Contact forces on a line: energy bounds for AAB, AAC and AABC with masses 6 : 2 : 1

Particles on a continuous line, at zero total momentum, have H = Σpᵢ²/2mᵢ − Σgᵢⱼ δ(xᵢ − xⱼ), with ħ = 1, masses m_A = 6, m_B = 2 and m_C = 1, and couplings g_AA = 0, g_AB = 4, g_AC = 3 and g_BC = 1. Like particles are bosons. Bound the bottom E of the spectrum of AAB, AAC and AABC, and test its stability.

Bounds given as decimals are rounded outwards (lower ones down, upper ones up), and decimal values of ε down. Percentages come from the printed numbers.

Pairs. If the kinetic energy is shared out as Σaᵢⱼpᵢⱼ², with pᵢⱼ conjugate to xᵢ − xⱼ, each attractive pair contributes at least −g²/4a. With μ the reduced mass, the naive a = 1/[2μ(N − 1)], for N particles, drops the pairs' overall motion, and Hall and Post's a = (mᵢ + mⱼ)/(2μΣm) does not. Their optimized version also mixes spectators' momenta into each pᵢⱼ (particles are numbered alphabetically). Percentages are gaps to the best upper bound, relative to its size.
For AAB, the attractive pairs AB get a = 1/6 and E ≥ 2 × (−24) = −48 (79%), or a = 4/21 and E ≥ 2 × (−21) = −42 (56%). With p₁₃ = (p₁ − p₃)/2 − (3/62)p₂, the shares can be a = 0.27683, rounded down, and E ≥ −28.90 (7.6%).
For AAC, the attractive pairs AC get a = 7/24 and E ≥ 2 × (−54/7) = −108/7 (67%), or a = 49/156 and E ≥ 2 × (−351/49) = −702/49 (55%). With p₁₃ = (p₁ − p₃)/2 + (5/76)p₂, the shares can be a = 0.44187, rounded down, and E ≥ −10.184 (10%).
For AABC, the attractive pairs AB, AC and BC get a = (1/9, 7/36, 1/4) and E ≥ 2 × (−36) + 2 × (−81/7) − 1 = −673/7 (124%), or a = (8/45, 49/180, 3/20) and E ≥ 2 × (−45/2) + 2 × (−405/49) − 5/3 ≥ −63.20 (48%). With p₁₃ = (p₁ − p₃)/2 − (1/58)p₂ + (4/29)p₄, p₁₄ = (p₁ − p₄)/2 + (13/46)p₂ + (8/23)p₃ and p₃₄ = (p₃ − p₄)/2 + (20/77)(p₁ + p₂), the shares can be a = (0.25829, 0.29587, 0.11441), rounded down, and E ≥ −48.37 (13%).

Orderings. Cut space into the orderings of the particles, and split each contact's g into shares y and y′ for the two orderings that meet there. In one ordering, give the particles numbers u that step up by y from left to right. Completing the squares |∂ᵢΨ + 2mᵢuᵢΨ|², with Σmu shifted to 0, absorbs those shares and leaves the energy ε = −2[Σmu² − (Σmu)²/Σm], so E ≥ min ε. One choice is y = g/2. Another is Barta's, 2mᵢuᵢ = −∂ᵢ ln ψ for ψ = exp(−Σκᵢⱼ|xᵢ − xⱼ|) with κ = μg, and then ε is ψ's local energy. Mirror images are counted together.
For AAB, κ = 0 (AA) and 6 (AB).
ordering | ε for y = g/2 | 2mu from ψ | its ε
AAB | −96/7 | −6, −6, 12 | −42
ABA | −96 | −6, 0, 6 | −6
Halving is limited by ABA, where u = (0, 2, 4) and E ≥ −2[104 − 28²/14] = −96 (257%). Barta's choice is limited by AAB, and gives E ≥ −42 (56%).
For AAC, κ = 0 (AA) and 18/7 (AC).
ordering | ε for y = g/2 | 2mu from ψ | its ε
AAC | −54/13 | −18/7, −18/7, 36/7 | −702/49
ACA | −54 | −18/7, 0, 18/7 | −54/49
Halving is limited by ACA, where u = (0, 3/2, 3) and E ≥ −2[225/4 − (39/2)²/13] = −54 (485%). Barta's choice is limited by AAC, and gives E ≥ −702/49 (55%).
For AABC, κ = 0 (AA), 6 (AB), 18/7 (AC) and 2/3 (BC).
ordering | ε for y = g/2 | 2mu from ψ | its ε
AABC | −343/15 | −60/7, −60/7, 34/3, 122/21 | −61.24
AACB | −247/15 | −60/7, −60/7, 94/21, 38/3 | −62.38
ABAC | −1783/15 | −60/7, −2/3, 24/7, 122/21 | −24.09
ABCA | −1447/15 | −60/7, −2/3, 2/3, 60/7 | −12.58
ACAB | −1447/15 | −60/7, −2/3, −24/7, 38/3 | −47.44
BAAC | −59/3 | −38/3, 24/7, 24/7, 122/21 | −58.95
Halving is limited by ABAC, where u = (0, 2, 4, 11/2) and E ≥ −2[537/4 − (67/2)²/15] = −1783/15 (178%). Barta's choice is limited by AACB, and gives E ≥ −62.38 (46%).

Best shares. Maximizing min ε, with y + y′ ≥ g at each contact, is a convex problem, whose solution is rounded here. The last column compares its multipliers with the orderings' probabilities in the best one-term trial state, each rounded so that they add up to 1. For AAB:
ordering | y | ε | probability
AAB | 0, 2.9 | −28.84 | 0.726 / 0.607
ABA | 1.1, 1.1 | −29.04 | 0.274 / 0.393
So E ≥ −29.04, and with six decimals in y, E ≥ −28.90 (7.6%, 0.05 s).
For AAC:
ordering | y | ε | probability
AAC | 0, 2.35 | −10.196 | 0.783 / 0.657
ACA | 0.65, 0.65 | −10.140 | 0.217 / 0.343
So E ≥ −10.196, and with six decimals in y, E ≥ −10.184 (10%, 0.01 s).
For AABC:
ordering | y | ε | probability
AABC | 0, 2.98, 0.19 | −44.51 | 0.220 / 0.182
AACB | 0, 2.47, 0.81 | −44.37 | 0.105 / 0.091
ABAC | 1.03, 1.02, 2.17 | −44.27 | 0.204 / 0.243
ABCA | 1.38, 0.5, 0.83 | −44.58 | 0.077 / 0.121
ACAB | 0.67, 0.53, 2.62 | −44.48 | 0.116 / 0.121
BAAC | 2.97, 0, 2.33 | −44.41 | 0.278 / 0.242
So E ≥ −44.58, and with six decimals in y, E ≥ −44.42 (3.7%, 0.03 s).

Upper bounds. The state exp(−Σ c × gap between neighbours) is continuous if each rate c depends only on the two groups that the gap separates, and an ordering then has weight Π1/c, as does its mirror image.
For AAB, ψ has c = 6 (A|AB) and 12 (B|AA), and the weighted mean of its ε gives E ≤ −24. Rates (8.5, 11) give −26.36, and a sum of six such terms gives −26.87 (0.4 s).
For AAC, ψ has c = 18/7 (A|AC) and 36/7 (C|AA), and the weighted mean of its ε gives E ≤ −54/7. Rates (4.4, 4.6) give −9.007, and a sum of six such terms gives −9.238 (0.2 s).
For AABC, ψ has c = 60/7 (A|ABC), 38/3 (B|AAC), 122/21 (C|AAB), 120/7 (AA|BC) and 194/21 (AB|AC), and the weighted mean of its unrounded ε gives E ≤ −39.64. Rates (11, 11, 5.5, 16, 12) give −42.09, and a sum of six such terms gives −42.83 (2.6 s).

Result. The same method bounds the fragments, whose energies are the break-up thresholds. For AAB, −28.90 ≤ E ≤ −26.87. The thresholds obey E(AB) ≥ −12 and E(AA) ≥ 0, so AAB is stable by at least 14. For AAC, −10.184 ≤ E ≤ −9.238. The thresholds obey E(AC) ≥ −27/7 and E(AA) ≥ 0, so AAC is stable by at least 5.3. For AABC, −44.42 ≤ E ≤ −42.83. The thresholds obey E(AAB) ≥ −28.90, E(ABC) ≥ −18.06, E(AC) + E(AB) ≥ −15.86 and E(AAC) ≥ −10.19, and the rest are no lower than the last, so AABC is stable by at least 13.